Casimir bounds for spins 2 on an 8-site fragment of the triangular lattice

All 8 sites have spin s = 2. H = Σ J Sᵢ·Sⱼ over 13 bonds:
J = 1 on 1–2, 1–3, 1–4, 2–4, 2–5, 3–4, 3–6, 4–5, 4–6, 4–7, 5–7, 6–7, 7–8
Bound E₀, the lowest of its 390,625 energies, by splitting H into solvable pieces.

Bounds are rounded outwards (lower ones down, upper ones up). Gaps, the slack and its shares come from the printed numbers.

If H is a sum of pieces, E₀ is at least the sum of their lowest eigenvalues. S(A) sums the spins on the sites A, so S(A)² = Σ s(s+1) + 2Σ Sᵢ·Sⱼ. Two such spins of sizes a and b, coupled to c (written a ⊗ b → c), have S(A)·S(B) = [c(c+1) − a(a+1) − b(b+1)]/2. Images are under (2 3)(5 6).

Minimizing each bond, E₀ ≥ −13×2×(2 + 1) = −78. That would need S₄·S(1,2,3,5,6,7) = −6×6 = −36, below its minimum −26.

A star is a site with some of its neighbours. A linear program shares the couplings among stars:
  S₄·S(1,2,3,5,6,7) ≥ −2×(12 + 1) = −26
  S₇·S(5,6,8) ≥ −2×(6 + 1) = −14
  S₂·S(1,5) ≥ −2×(4 + 1) = −10; likewise S₃·S(1,6)
So E₀ ≥ −26 − 14 − 2×10 = −60. No weights do better: ⟨Sᵢ·Sⱼ⟩ = −4 on 1–2, 1–3, 2–4, 3–4, 4–5, 4–6, 4–7, 5–7, 6–7; −6 on 1–4, 2–5, 3–6, 7–8 obeys all such inequalities at this energy. But it makes S(1,2,4)² = 18 + 2×(−2×4 − 6) = −10, below its minimum 0.

Adding triangles:
  0.25 S(1,2,4)² ≥ 0; likewise S(1,3,4)²
  0.5 S₂·S(1,5) ≥ −0.5×2×(4 + 1) = −5; likewise S₃·S(1,6)
  0.25 S(2,4,5)² ≥ 0; likewise S(3,4,6)²
  0.25 S(4,5,7)² ≥ 0; likewise S(4,6,7)²
  0.5 S₇·S(5,8) ≥ −0.5×2×(4 + 1) = −5; likewise S₇·S(6,8)
Pairs in several pieces get their full J: 2×0.5 = 1 on 1–2, 1–4, 2–4, 2–5, 4–5, 4–7, 5–7, 7–8 (and pairs equivalent by symmetry). Subtract the squares' s(s+1) terms, 4.5×6 = 27. So E₀ ≥ −2×5 − 2×5 − 27 = −47. Bicliques such as S(1,4)·S(2,3) gain nothing.

S(A)², S(B)² and S(A)·S(B) commute, so mixed pieces are solvable too, bonded or not:
  S₇·S(4,5,6,8) + (1/6) S(4,5,6,8)² is least at 2 ⊗ 6 → 4: (−14) + (1/6)×42 = −7
  S₂·S(1,4,5) + (1/4) S(1,4,5)² is least at 2 ⊗ 4 → 2: (−10) + (1/4)×20 = −5 [2 images]
  −(1/3) S₈·S(4,5,6) + (1/12) S(4,5,6)² is least at 2 ⊗ 4 → 6: −(1/3)×8 + (1/12)×20 = −1
  −(1/2) S₁·S₅ ≥ −(1/2)×2×2 = −2; likewise S₁·S₆
  −(1/2) S₅·S₆ ≥ −(1/2)×2×2 = −2
Pairs in several pieces get their full J: 2×1/2 = 1 on 1–4; 1/2 − 1/2 = 0 on 1–5; 1/2 + 1/3 + 1/6 = 1 on 4–5; 1/3 − 1/3 = 0 on 4–8, 5–8; 1/3 + 1/6 − 1/2 = 0 on 5–6 (and pairs equivalent by symmetry). Subtract the squares' s(s+1) terms, (29/12)×6 = 29/2. So E₀ ≥ −7 − 2×5 − 1 − 2×2 − 2 − 29/2 = −77/2.

Any state's mean energy bounds E₀ from above. A collinear state with 2, 3, 7 down frustrates 1–4, 4–5, 4–6 and gives −10×4 + 3×4 = −28. In a coupled state Sᵢ acts as gᵢS(A) (projection theorem), with g = 1 at first. Joining A to B adds the energy K times the product S(A)·S(B), where K = Σ J gᵢgⱼ over the bonds between them:
  Align S(1,5,6) to 6: g = 1/3.
  Align S(2,3,7) to 6: g = 1/3.
  S(1,5,6) with S₄, 6 ⊗ 2 → 6: product (42 − 42 − 6)/2 = −3, K = 3×1×(1/3) = 1, energy −3; g scales by (42 − 3)/42 = 13/14 and 1/14.
  S(1,4,5,6) with S₈, 6 ⊗ 2 → 8: product (72 − 42 − 6)/2 = 12, K = 0, energy 0; g scales by (42 + 12)/72 = 3/4 and 1/4.
  S(1,4,5,6,8) with S(2,3,7), 8 ⊗ 6 → 2: product (6 − 72 − 42)/2 = −54, K = 6×1×(13/56)×(1/3) + 3×1×(3/56)×(1/3) + 1×(1/4)×(1/3) = 101/168, energy −909/28.
So E₀ ≤ −3 − 909/28 = −993/28, with S = 2.

method | certified E₀ | relative gap to −37.204
13 bonds | ≥ −78.000 | 110%
+ 88 stars | ≥ −60.000 | 61%
+ 6 triangles | ≥ −47.000 | 26%
+ 6 bicliques | ≥ −47.000 | 26%
7 pieces as above | ≥ −38.500 | 3.5%
SDP, ⟨O†O⟩ ≥ 0 for O linear in the spins (18 moments, <0.1 s) | ≥ −46.501 | 25%
SDP, O quadratic (244 moments, 0.2 s) | ≥ −37.505 | 0.81%
collinear | ≤ −28.000 | 25%
coupled | ≤ −35.464 | 4.7%
matrix-product state (80 multiplets kept, S = 2, 1 s) | ≤ −37.204 | 0

Uncertified ⟨Sᵢ·Sⱼ⟩, averaged over images, in the matrix-product state (coupled state in brackets): −4.20 (−4.18) on 1–2, −1.23 (−1.00) on 1–4, −1.36 (−0.96) on 2–4, −4.21 (−4.18) on 2–5, −1.34 (−1.00) on 4–5, −1.15 (−0.96) on 4–7, −3.90 (−4.18) on 5–7, −4.82 (−4.50) on 7–8. The last split's slack, −37.204 + 38.5 = 1.296, divides among its pieces by how far their means in that state (from unrounded correlations) exceed their minima:
piece | mean | minimum | share with images
S₂·S(1,4,5) + 0.25 S(1,4,5)² | −4.66 | −5 | 52%
−0.5 S₁·S₅ | −1.888 | −2 | 17%
−(1/3) S₈·S(4,5,6) + (1/12) S(4,5,6)² | −0.866 | −1 | 10%
S₇·S(4,5,6,8) + (1/6) S(4,5,6,8)² | −6.87 | −7 | 10%
−0.5 S₅·S₆ | −1.87 | −2 | 10%
Rounding makes the shares total 99%.